Sturmian bounds for H₈⁷⁺ as a piece of the triangular lattice

Nuclei 1–8, each of charge 1, are fixed in the xy plane at (0,0), (2,0), (3,1), (4,0), (5,1), (6,0), (7,1) and (9,1), with x in units of 0.4 and y in units of 0.4√3. An electron in ℝ³, at distances r₁, …, r₈ from them, has H = −½Δ − 1/r₁ − … − 1/r₈ in atomic units. We enclose its ground energy E.

Bounds are rounded outwards (lower ones down, upper ones up), and the ratios Mv/v up for E's lower bound and down for its upper one. Gaps and percentages of −E come from the printed bounds.

The point group C₂h makes the sites within {1,8}, {2,7}, {3,6} and {4,5} equivalent. The table gives the distances Rᵢⱼ, the potential of the other charges Zⱼ, and ⟨H⟩ (rounded up) in each nucleus's own 1s orbital. Distances, overlaps and matrices are shown rounded, but used unrounded.
site | to 1 | to 2 | to 3 | to 4 | to 5 | to 6 | to 7 | to 8 | Σ Zⱼ/Rᵢⱼ | 1s energy
1 | 0 | 0.8 | 1.39 | 1.6 | 2.12 | 2.4 | 2.88 | 3.67 | 4.11 | −3.93
2 | 0.8 | 0 | 0.8 | 0.8 | 1.39 | 1.6 | 2.12 | 2.88 | 5.92 | −4.85
3 | 1.39 | 0.8 | 0 | 0.8 | 0.8 | 1.39 | 1.6 | 2.4 | 6.24 | −5.07
4 | 1.6 | 0.8 | 0.8 | 0 | 0.8 | 0.8 | 1.39 | 2.12 | 6.82 | −5.30
Site 4 gives E ≤ −5.30, and merging all 8 units of charge gives E ≥ −32.

In the inner product of −½Δ + k²/2, k/rᵢ = Σₙ Pᵢₙ/n, where Pᵢₙ projects on the n² Sturmians of shell n about site i (hydrogen orbitals, all with exponent k). So H ≥ −k²/2 exactly when K = Σ ZᵢPᵢₙ/n is at most k (Birman–Schwinger). Past shell N, replacing 1/n by 1/(N+1) raises K and gives a lower bound on E, while replacing it by 0 gives an upper bound. As Σₙ Pᵢₙ = 1, either leaves a finite matrix.

For N = 1, K ≤ 4 + ½Σ ZᵢPᵢ₁, and that sum's nonzero eigenvalues are those of Mᵢⱼ = S(Rᵢⱼ)Zⱼ, with the overlap S(R) = (1+kR)e^(−kR). For a positive v, the top one lies between the least and greatest (Mv)ᵢ/vᵢ (Collatz–Wielandt). At k = 4.8, S(0.8) = 0.104, S(1.39) = 0.0099, S(1.6) = 0.0040 and the rest are under 0.0005. Here are M, with its columns summed over equivalent sites, and a v:
M | 1,8 | 2,7 | 3,6 | 4,5 | v | Mv/v
1 | 1.000 | 0.104 | 0.010 | 0.004 | 1 | 1.119
2 | 0.104 | 1.000 | 0.108 | 0.114 | 1 | 1.327
3 | 0.010 | 0.108 | 1.010 | 0.208 | 1 | 1.337
4 | 0.004 | 0.114 | 0.208 | 1.104 | 1 | 1.431
So K ≤ 4 + 1.431/2 ≤ 4.8, and E ≥ −11.52.
For the upper bound, K ≥ Σ ZᵢPᵢ₁. At k = 2.5, S(0.8) = 0.406, S(1.39) = 0.140, S(1.6) = 0.092, S(2.12) = 0.032, S(2.4) = 0.017, S(2.88) = 0.0061 and S(3.67) = 0.0011. Here are M, with its columns summed over equivalent sites, and a v:
M | 1,8 | 2,7 | 3,6 | 4,5 | v | Mv/v
1 | 1.001 | 0.412 | 0.157 | 0.123 | 2 | 2.933
2 | 0.412 | 1.032 | 0.498 | 0.546 | 5 | 2.557
3 | 0.157 | 0.498 | 1.140 | 0.812 | 6 | 2.554
4 | 0.123 | 0.546 | 0.812 | 1.406 | 7 | 2.527
So K reaches 2.527 ≥ 2.5, and E ≤ −3.125.

More shells, with k tuned, give these bounds in interval arithmetic. Only functions invariant under C₂h are needed, as the ground state is positive.
N | functions | tail 8/(N+1) | lower | upper | gap/(−E) | time
1 | 4 | 4 | −11.0 | −3.2 | 112% | 20 ms
2 | 16 | 8/3 | −7.91 | −4.95 | 42% | 10 ms
3 | 40 | 2 | −7.28 | −5.98 | 19% | 20 ms
4 | 80 | 8/5 | −7.09 | −6.51 | 8.3% | 20 ms
6 | 224 | 8/7 | −7.009 | −6.916 | 1.3% | 60 ms
8 | 480 | 8/9 | −6.998 | −6.972 | 0.37% | 0.2 s
12 | 1456 | 8/13 | −6.9929 | −6.9870 | 0.084% | 1.8 s
13 | 1820 | 4/7 | −6.9925 | −6.9878 | 0.067% | 2.8 s
From N = 8 to 13 the gap falls like N^−3.5. The upper bound passes site 4's −5.30 by N = 3. An uncertified Ritz calculation in 380 Gaussians gives −6.9906.

A cut only misprices the weight beyond it. Here, uncertified, are the N = 13 trial state's weights ⟨Pᵢₙ⟩ in percent, the Gaussians' ⟨1/rᵢ⟩ = −∂E/∂Zᵢ, and the same derivative of the N = 2 lower bound.
site | n=1 | 2 | 3 | 4 | 5 | 6 | n>6 | ⟨1/rᵢ⟩ | at N=2
1 | 0.7 | 4.8 | 15.9 | 27.4 | 25.8 | 14.2 | 11.2 | 0.576 | 1.01
2 | 11.4 | 27.0 | 32.9 | 18.7 | 6.3 | 1.9 | 1.8 | 1.01 | 1.32
3 | 23.4 | 40.2 | 26.3 | 7.3 | 1.6 | 0.5 | 0.7 | 1.30 | 1.58
4 | 38.7 | 42.6 | 15.5 | 2.0 | 0.6 | 0.2 | 0.4 | 1.57 | 1.86
So ⟨−½Δ⟩ ≈ −6.991 + 2×0.576 + 2×1.01 + 2×1.30 + 2×1.57 ≈ 1.9. Cutting only some sites from 8 shells to 2 drops the lower bound from −6.998 to −7.546 for {1,8} (7.8% of −E), −7.159 for {2,7} (2.3%), −7.056 for {3,6} (0.83%) and −7.020 for {4,5} (0.31%).

Multiplying every length by t, at N = 8, with the nuclear repulsion U ≥ 23.07/t:
t | E | gap/(−E) | E + U at least
0.25 | [−16.594, −16.581] | 0.078% | 75.6
0.5 | [−11.196, −11.180] | 0.14% | 34.9
0.75 | [−8.573, −8.553] | 0.23% | 22.1
1 | [−6.998, −6.972] | 0.37% | 16.0
1.25 | [−5.938, −5.905] | 0.56% | 12.5
1.5 | [−5.172, −5.131] | 0.80% | 10.2
2 | [−4.136, −4.071] | 1.6% | 7.39
E rises with t (Lieb–Simon), so each row's lower bound holds out to the next, starting from −32 at t = 0. That keeps E + U above hydrogen's −0.5 for all t ≤ 2.